Delsarte–Yudin bounds for 130 particles on the sphere S⁵ with the Riesz repulsion 1/r⁶

N = 130 classical particles lie on the unit sphere in ℝ⁶, and r is the chord between two. The energy E sums 1/r⁶ over all 8385 pairs, and E₀ is its minimum.

Bounds are rounded outwards (lower ones down, upper ones up). Gaps come from the printed bounds.

With t = x·y = 1 − r²/2, a pair has f(t) = 1/(2 − 2t)³. The zonal polynomials of S⁵ are P₁ = t, P₂ = (6t² − 1)/5, P₃ = (8t³ − 3t)/5, P₄ = (80t⁴ − 48t² + 3)/35, P₅ = (24t⁵ − 20t³ + 3t)/7, P₆ = (112t⁶ − 120t⁴ + 30t² − 1)/21, P₇ = (128t⁷ − 168t⁵ + 60t³ − 5t)/15, … By the addition theorem, each structure factor S_k = 1 + (1/65) Σ_pairs P_k(t) is a sum of squares. For h = Σ c_k P_k,
E = 8450 c₀ − 65 h(1) + Σ_pairs (f − h) + 65 Σ_(k≥1) c_k S_k,
so E₀ ≥ 8450 c₀ − 65 h(1) if h ≤ f and c₁, c₂, … ≥ 0.

Where should h touch f? The uniform moments are ⟨t^j⟩ = 0, 1/6, 0, 1/16, 0, 1/32, 0, 7/384, … If S₁ to S_m vanished, a particle's 129 partners would have Σ t^j = 130⟨t^j⟩ − 1 = −1, 62/3, −1, 57/8, −1, 49/16, −1, 263/192, … up to j = m. Rule m, the Gauss or Radau quadrature for these sums, puts w partners at each root t of a polynomial. As f's derivatives are nonnegative, its Hermite interpolant there is an h ≤ f. Each has c_k ≥ 0, and proves E₀ ≥ 65 Σ w f. The last column is the rule's own 1 + Σ w P_(m+1)(t), which no real configuration can make negative. All entries are calculated from the unrounded t and w.
m | polynomial | t (w) | f(t) | lower bound | S_(m+1)
1 | 129t + 1 | −0.008 (129) | 0.1221 | 1024 | −25
2 | (t + 1)(384t − 59) | −1 (18.05), 0.154 (110.95) | 0.01563, 0.2062 | 1505 | −27
3 | 369t² + 15t − 59 | −0.421 (62.47), 0.380 (66.53) | 0.04359, 0.5246 | 2445 | −8.6
4 | (t + 1)(472t² − 88t − 59) | −1 (4.45), −0.272 (73.43), 0.459 (51.12) | 0.01563, 0.06068, 0.7888 | 2915 | −8.7
5 | 824t³ + 120t² − 279t − 15 | −0.634 (25.54), −0.053 (68.68), 0.542 (34.78) | 0.02864, 0.1071, 1.298 | 3459 | −2.8
6 | (t + 1)(3520t³ − 216t² − 1056t + 27) | −1 (1.3), −0.531 (34.44), 0.025 (63.32), 0.567 (29.94) | 0.01563, 0.03484, 0.1351, 1.537 | 3627 | −1.2
7 | 2120t⁴ + 1400t³ − 852t² − 420t + 27 | −0.836 (5.03), −0.457 (36.31), 0.058 (59.18), 0.574 (28.48) | 0.02020, 0.04044, 0.1496, 1.616 | 3669.0 | 3.2
At m = 8, the rule has a root outside (−1, 1). Rule 7 has S₉ = 3.7, S₁₀ = −1.5, S₁₁ = −0.56, S₁₂ = 2.0, S₁₃ = 1.2.

For an explicit h of degree 7, round the nodes to −0.85, −0.85, −0.45, −0.45, 0.05, 0.05, 0.55, 0.55 (doubled where h is tangent). Calculated unrounded and shown to 5 decimals, f's divided differences are
order 0: 0.01974, 0.01974, 0.041, 0.041, 0.14579, 0.14579, 1.37174, 1.37174
order 1: 0.03201, 0.05315, 0.08483, 0.20958, 0.4604, 2.4519, 9.14495
order 2: 0.05284, 0.07921, 0.2495, 0.50164, 3.98299, 13.3861
order 3: 0.06592, 0.18922, 0.50427, 3.48135, 18.80622
order 4: 0.137, 0.35005, 2.97709, 15.32487
order 5: 0.23672, 1.87645, 12.34778
order 6: 1.17124, 7.47952
order 7: 4.50591
h = 0.01974 + 0.03201(t + 0.85) + 0.05284(t + 0.85)² + 0.06592(t + 0.85)²(t + 0.45) + 0.137(t + 0.85)²(t + 0.45)² + 0.23672(t + 0.85)²(t + 0.45)²(t − 0.05) + 1.17124(t + 0.85)²(t + 0.45)²(t − 0.05)² + 4.50591(t + 0.85)²(t + 0.45)²(t − 0.05)²(t − 0.55)
= 0.1244 + 0.39652t + 0.61328t² + 0.22384t³ + 1.27269t⁴ + 6.87093t⁵ + 9.95777t⁶ + 4.50591t⁷
= 0.61733 + 2.2616 P₁ + 4.25922 P₂ + 5.47863 P₃ + 5.22451 P₄ + 3.72894 P₅ + 1.86708 P₆ + 0.52804 P₇.
Here f − h = (t + 0.85)²(t + 0.45)²(t − 0.05)²(t − 0.55)² f⁽⁸⁾(ξ)/40320 ≥ 0, h(1) = 23.96535 and E₀ ≥ 3658.

Rule 7 violates S₁₀ ≥ 0. Linear programs go further, with h ≤ f proved in interval arithmetic.
degree | k > 7 held at S_k ≈ 0 | nearest shells t (w) with w ≥ 0.01, uncertified | lower bound | next S_k ≤ −0.002 (k ≤ 24) | seconds
10 | 10 | −0.427 (34.54), 0.064 (57.97), 0.575 (28.29) | 3672.9 | S₁₁ = −1.8 | 0.07
11 | 10, 11 | −0.271 (23.45), 0.085 (52.35), 0.577 (27.85) | 3680.9 | – | 0.06

The best of 1000 numerical descents has, numerically, 17 kinds of site, with t from −1 to 0.715. Its verified energy gives 3680.9 ≤ E₀ ≤ 3764.6. Relative to the upper bound, the gap is 73% at degree 1, 60% at 2, 35% at 3, 23% at 4, 8.1% at 5, 3.7% at 6, 2.5% at 7, 2.4% at 10 and 2.2% at 11.

Of the remaining gap of 83.7, Σ (f − h) supplies 65.3% (all shares are uncertified, and from unrounded values). Here the trial's pairs are assigned to the relaxed optimum's nearest shell in t:
r | partners, relaxed | partners, trial | share of gap
0.920 | 27.8 | 27.72 | 48.3%
1.352 | 52.4 | 53.42 | 12.9%
1.594 | 23.5 | 20.4 | 0.6%
1.772 | 23.4 | 26.34 | 0.5%
1.961 | 1.99 | 1.12 | 3.0%
The S_k supply 34.7%. Forbidding P_k at degree 11 adds the last column to the relative gap. A 0 means zero within the solvers' tolerance.
k | c_k | relaxed S_k | trial S_k | share of gap | loss
1 | 2.38 | 0 | 0 | 0% | 89%
2 | 4.56 | 0 | 0.0011 | 0.4% | 66%
3 | 5.99 | 0 | 0.00054 | 0.3% | 51%
4 | 5.86 | 0 | 0.017 | 7.8% | 30%
5 | 4.30 | 0 | 0.0018 | 0.6% | 17%
6 | 2.23 | 0 | 0.058 | 10.0% | 4.7%
7 | 0.640 | 0 | 0.086 | 4.3% | 0.65%
8 | 0 | 3.8 | 4.5 | 0% | 0
9 | 0 | 2.1 | 0.13 | 0% | 0
10 | 0.123 | 0 | 1.1 | 10.6% | 0.19%
11 | 0.124 | 0 | 0.076 | 0.7% | 0.21%

No slack term can exceed the gap, so a ground state has every r ≥ 0.46 (by interval bounds on the last f − h; the trial's least is 0.755).